Enclosing the natural occupation numbers of AsP

AsP has a bond of 2.00 Å, with z pointing from As to P. Ĥ is the Coulomb Hamiltonian of 10 electrons (38 more are frozen) in 8 orbitals: 10σ² 11σ² 12σ² 5π⁴ of Hartree–Fock (RHF) in cc-pVTZ, and the span of their 3 most occupied MP2 natural virtuals. Its rounded integrals define a finite-basis problem, not the continuum one. Energies are in mEh, with totals counted from E(RHF) = −2574.988 Eh. The Fock levels are 10σ −879 (52% on As), 11σ −607 (51% on P), 12σ −392 (51% on As), 5π −355 (51% on As), 6π 65 and 13σ 344 (52% on P). Percentages are uncertified weights of orbitals on atoms and, below, of vectors in excitations i → a of the RHF determinant (only the largest are listed).

ψ is the lowest of 328 ¹A₁ states (in C₂v), and n₁ ≥ … ≥ n₈ are the eigenvalues of its spin-summed one-electron density matrix. Given sharp floors L under its energy and β under the next level, bound them from the energies E and occupations of trial states φ: configuration interaction truncated by excitation rank. Bounds are rounded outwards. Widths are taken from the printed bounds; other table entries, intermediate steps and diagnostics use unrounded values.

As an exception, sums of occupations come from their rounded bounds. The margin (±) from Weyl's inequality is rounded up.

The second ¹A₁ level (95% 5π → 6π), rounded down, is β = 98. A verified Cholesky factorization of Ĥ − β plus a rank-one term proves that only ψ lies below it (this step needs the whole matrix, and is not timed below). A converged Temple bound gives L ≈ −90.19845. By Eckart, the angle between φ and ψ has sin²θ ≤ (E − L)/(β − L). Half of any orbital's occupation is a probability, sin²α, and no measurement separates two states by more than their angle, so α moves by at most θ. By min–max this holds for each n_k.

CISDTQ lies 0.25743 above L, so θ ≤ arcsin √(0.25743/188.198) ≈ 0.03700. Its n₆ = 0.0918 has α = 0.2159, so ψ's lies between 2 sin²(0.2159 − θ) and 2 sin²(0.2159 + θ), in [0.063, 0.126]. Its n₅ = 1.9169 has α = 1.3655, so ψ's lies between 2 sin²(1.3655 − θ) and 2 sin²(1.3655 + θ), in [1.884, 1.944]. Weyl's inequality with the trace distance gives only n₆ = 0.0918 ± 0.0740. The last column divides by the uncertified true n₆ = 0.0928.
φ | dimension | ms to find φ | E − L | θ ≤ | true θ (uncertified) | n₅ of φ | of ψ | n₆ of φ | of ψ | width/n₆
RHF | 1 | <0.1 | 90.2 | 0.765 | 0.33 | 2 | [1.041, 2] | 0 | [0, 0.959] | 10
CISD | 44 | 0.5 | 8.52 | 0.215 | 0.084 | 1.9366 | [1.705, 2] | 0.0697 | [0, 0.307] | 3.3
CISDT | 127 | 1 | 7.25 | 0.198 | 0.078 | 1.9365 | [1.729, 2] | 0.0718 | [0, 0.287] | 3.1
CISDTQ | 251 | 5 | 0.257 | 0.0370 | 0.011 | 1.9169 | [1.884, 1.944] | 0.0918 | [0.063, 0.126] | 0.68
CISDTQ5 | 309 | 7 | 0.146 | 0.0279 | 0.0089 | 1.9166 | [1.892, 1.938] | 0.0921 | [0.070, 0.117] | 0.51

With CISDTQ5's θ ≤ 0.0279:
occupation | φ's natural orbital | in φ | α | in ψ
n₁ | 92% 10σ | 1.9937 | 1.5149 | [1.985, 1.999]
n₂ | 99% 11σ | 1.9854 | 1.4853 | [1.974, 1.994]
n₃ | 93% 12σ | 1.9719 | 1.4520 | [1.957, 1.984]
n₄, n₅ | 100% 5π | 1.9166 | 1.3652 | [1.892, 1.938]
n₆, n₇ | 100% 6π | 0.0921 | 0.2163 | [0.070, 0.117]
n₈ | 100% 13σ | 0.0314 | 0.1256 | [0.019, 0.047]

The weak occupations, from n₆ on, add up to [0.15, 0.29], while 10 less the others gives [0.14, 0.30]. Between 0.02 and 1.98, a common rule for choosing active orbitals, lie n₄ to n₇, and n₂, n₃ and n₈ remain undecided. Lowering L by 0.1 would widen n₆ to [0.064, 0.125], by 1 to [0.038, 0.169] and by 10 to [0, 0.370].

Varying As–P, with new orbitals, CISDTQ5 gives:
As–P | E − L | β − L | θ ≤ | n₅ of φ | of ψ | n₆ of φ | of ψ
1.70 Å | 0.0286 | 262 | 0.0105 | 1.9536 (5π) | [1.947, 1.960] | 0.0554 (6π) | [0.048, 0.063]
2.00 Å | 0.146 | 188 | 0.0279 | 1.9166 (5π) | [1.892, 1.938] | 0.0921 (6π) | [0.070, 0.117]
2.30 Å | 0.631 | 140 | 0.0673 | 1.8511 (5π) | [1.772, 1.914] | 0.1568 (6π) | [0.092, 0.237]
2.70 Å | 2.81 | 110 | 0.161 | 1.6732 (5π) | [1.404, 1.873] | 0.3320 (6π) | [0.130, 0.602]
3.20 Å | 7.54 | 97 | 0.283 | 1.3282 (5π) | [0.771, 1.783] | 0.6733 (6π) | [0.218, 1.231]